Band minimum with Rashba spin–orbit coupling, in a square lattice with plane group p4gm

A spin-½ particle in the infinite plane has H = p² + p₁σy − p₂σx + V, where p₁ and p₂ are the components of −i∇ along ∇x and across it (on the side of ∇y), and

V = −1.5 C₁ + 0.6 C₂ + 0.3 C₃
C₁ = cos x cos y
C₂ = sin 2x sin y − sin x sin 2y
C₃ = sin 3x sin 2y − sin 2x sin 3y

Lengths are in units of a/2π and energies of (2πħ/a)²/2m, for a square of side a. Reciprocal vectors G = (h, j) have integer entries, and |G|² = h² + j². Bound its least energy E₁ over all Bloch vectors.

Bounds are rounded outwards (lower ones down, upper ones up), and squared distances are rounded up. Percentages come from the printed numbers.

Term by term V ≥ −(1.5×1 + 0.6×2 + 0.3×2) = −3.3, and subdividing the cell proves V ≥ v = −1.51. First bound E₀, the least energy of p² + V, whose eigenfunction is positive and so fully symmetric.

function | t = p² | mean square
f₁ = 1 | 0 | 1
f₂ = cos x cos y | 2 | 1/4
f₃ = cos 2x + cos 2y | 4 | 1
f₄ = sin 2x sin y − sin x sin 2y | 5 | 1/2
f₅ = cos 2x cos 2y | 8 | 1/4
f₆ = sin 3x sin 2y − sin 2x sin 3y | 13 | 1/2
f₇ = sin 4x sin y − sin x sin 4y | 17 | 1/2
f₈ = sin 4x sin 3y − sin 3x sin 4y | 25 | 1/2

C₁f₁ = f₂
C₂f₁ = f₄
C₃f₁ = f₆
Vf₁ = −1.5 f₂ + 0.6 f₄ + 0.3 f₆
C₁f₂ = (1/4) f₁ + (1/4) f₃ + (1/4) f₅
C₂f₂ = −(1/4) f₄ + (1/4) f₆
C₃f₂ = (1/4) f₄ − (1/4) f₆ + (1/4) f₇ + (1/4) f₈
Vf₂ = −0.375 f₁ − 0.375 f₃ − 0.075 f₄ − 0.375 f₅ + 0.075 f₆ + 0.075 f₇ + 0.075 f₈

Orthogonal to f₁ and f₂, p² + V ≥ t + v ≥ 4 − 1.51 = 2.49. So E = −0.314 is a lower bound if the Schur complement of p² + V − E on f₁ and f₂ is nonnegative. Each other function lowers that by at most the product of its couplings over t + v − E, which leaves [[a, b], [b, c]], with
a = 0.314 − 0.18/3.804 − 0.045/11.804 ≥ 0.2628
c = 0.5785 − 0.140625/2.804 − 0.0028125/3.804 − (9/256)/6.804 − 0.0028125/11.804 − 0.0028125/15.804 − 0.0028125/23.804 ≥ 0.5219
|b| = |−0.375 + 0.0225/3.804 − 0.01125/11.804| ≤ 0.3701
As a > 0 and ac ≥ b², E₀ ≥ −0.314. From above, f₁ + u f₂ has energy (−0.75 u + 0.5 u²)/(1 + 0.25 u²), and u = 0.67 gives E₀ ≤ −0.249. More functions give −0.2919 ≤ E₀ ≤ −0.2918.

Without V the least energy is min [p² − |p|] = −0.25, so E₁ ≥ −1.760. Multiplying the minimizing spinor plane wave by that eigenfunction gives E₁ ≤ E₀ − 0.25 ≤ −0.541. Completing squares, H = (p₁ + 0.5σy)² + (p₂ − 0.5σx)² − 0.5 + V. A gauge field, even a matrix one, can't bring the kinetic energy below that of the spinor's modulus, so this diamagnetic inequality gives E₁ ≥ E₀ − 0.5 ≥ −0.792. Or give a share s of p² to the spin terms and the rest to V, and add the two parts' least energies. These rows include the best of s = 0.1, 0.2, …, 0.9:

s | spin part ≥ | lattice part ≥ | E₁ ≥
0.4 | −0.625 | −0.438 | −1.063
0.6 | −0.417 | −0.571 | −0.988
0.8 | −0.313 | −0.798 | −1.111

V's symmetries, with the spin turned to match, and time reversal leave 1/8 of the zone, a triangle with corners Γ = (0, 0), X = (1/2, 0) and M = (1/2, 1/2). Keep 218 spinor waves, and use H ≥ p² − |p| − 1.51 on the rest, with |p| ≥ |G| − max |k|, in a Schur complement at energy 0.5, to get a lower matrix. Cut the domain into cells, and let μ be the lower matrix's least eigenvalue at k, which is at most the lowest band there. For any point c, μ − |k − c|² is concave in k, so its least value at the corners bounds the whole cell. With rounded entries, eight triangles give E₁ ≥ −0.638:

corners | μ there | c | squared distance to c | least difference
Γ, (1/4, 0), (1/4, 1/4) | −0.560, −0.619, −0.618 | (0.24, 0.12) | 0.072, 0.015, 0.017 | −0.635
(1/4, 0), (3/8, 0), (3/8, 1/8) | −0.619, −0.630, −0.627 | (0.36, 0.05) | 0.015, 0.003, 0.006 | −0.634
(1/4, 0), (3/8, 1/8), (1/4, 1/8) | −0.619, −0.627, −0.619 | (0.33, 0.08) | 0.013, 0.005, 0.009 | −0.632
(1/4, 1/8), (3/8, 1/8), (1/4, 1/4) | −0.619, −0.627, −0.618 | (0.33, 0.17) | 0.009, 0.005, 0.013 | −0.632
(1/4, 1/4), (3/8, 1/8), (1/2, 1/4) | −0.618, −0.627, −0.610 | (0.36, 0.2) | 0.015, 0.006, 0.023 | −0.633
(1/4, 1/4), (1/2, 1/4), M | −0.618, −0.610, −0.557 | (0.36, 0.27) | 0.013, 0.020, 0.073 | −0.631
(3/8, 0), X, (3/8, 1/8) | −0.630, −0.625, −0.627 | (0.42, 0.05) | 0.005, 0.009, 0.008 | −0.635
(3/8, 1/8), X, (1/2, 1/4) | −0.627, −0.625, −0.610 | (0.46, 0.09) | 0.009, 0.010, 0.028 | −0.638

Ritz's value at about (0.398, 0), found by the bisection below, gives E₁ ≤ −0.629904. The slack is the distance to the best upper bound, as a share of E₀ − E₁ ≈ 0.338. Now bisect the worst cell repeatedly, each half keeping its parent's bound if that is better. Here the corner values and distances aren't rounded.

method | E₁ ≥ | slack | time
diamagnetic | −0.792 | 48% | –
sharing, s = 0.6 | −0.988 | 106% | –
one triangle | −0.692 | 18% | 43 ms
eight triangles | −0.6347 | 1.4% | 0.4 s
30 triangles | −0.63007 | 0.049% | 1.7 s
120 triangles | −0.629909 | 0.0015% | 7.2 s

So −0.629909 ≤ E₁ ≤ −0.629904. At Γ the band is at least −0.560, so the minimum isn't there. The spin terms gain between 1.35 and 1.36 times what they do without V. At other couplings:

spin–orbit terms times | E₀ − E₁ | without V | a near-best k
0.5 | [0.078, 0.079] | 0.063 | (0.26, 0)
1 | [0.338, 0.339] | 0.250 | (0.40, 0)
1.5 | [0.777, 0.779] | 0.563 | (0.09, 0.06)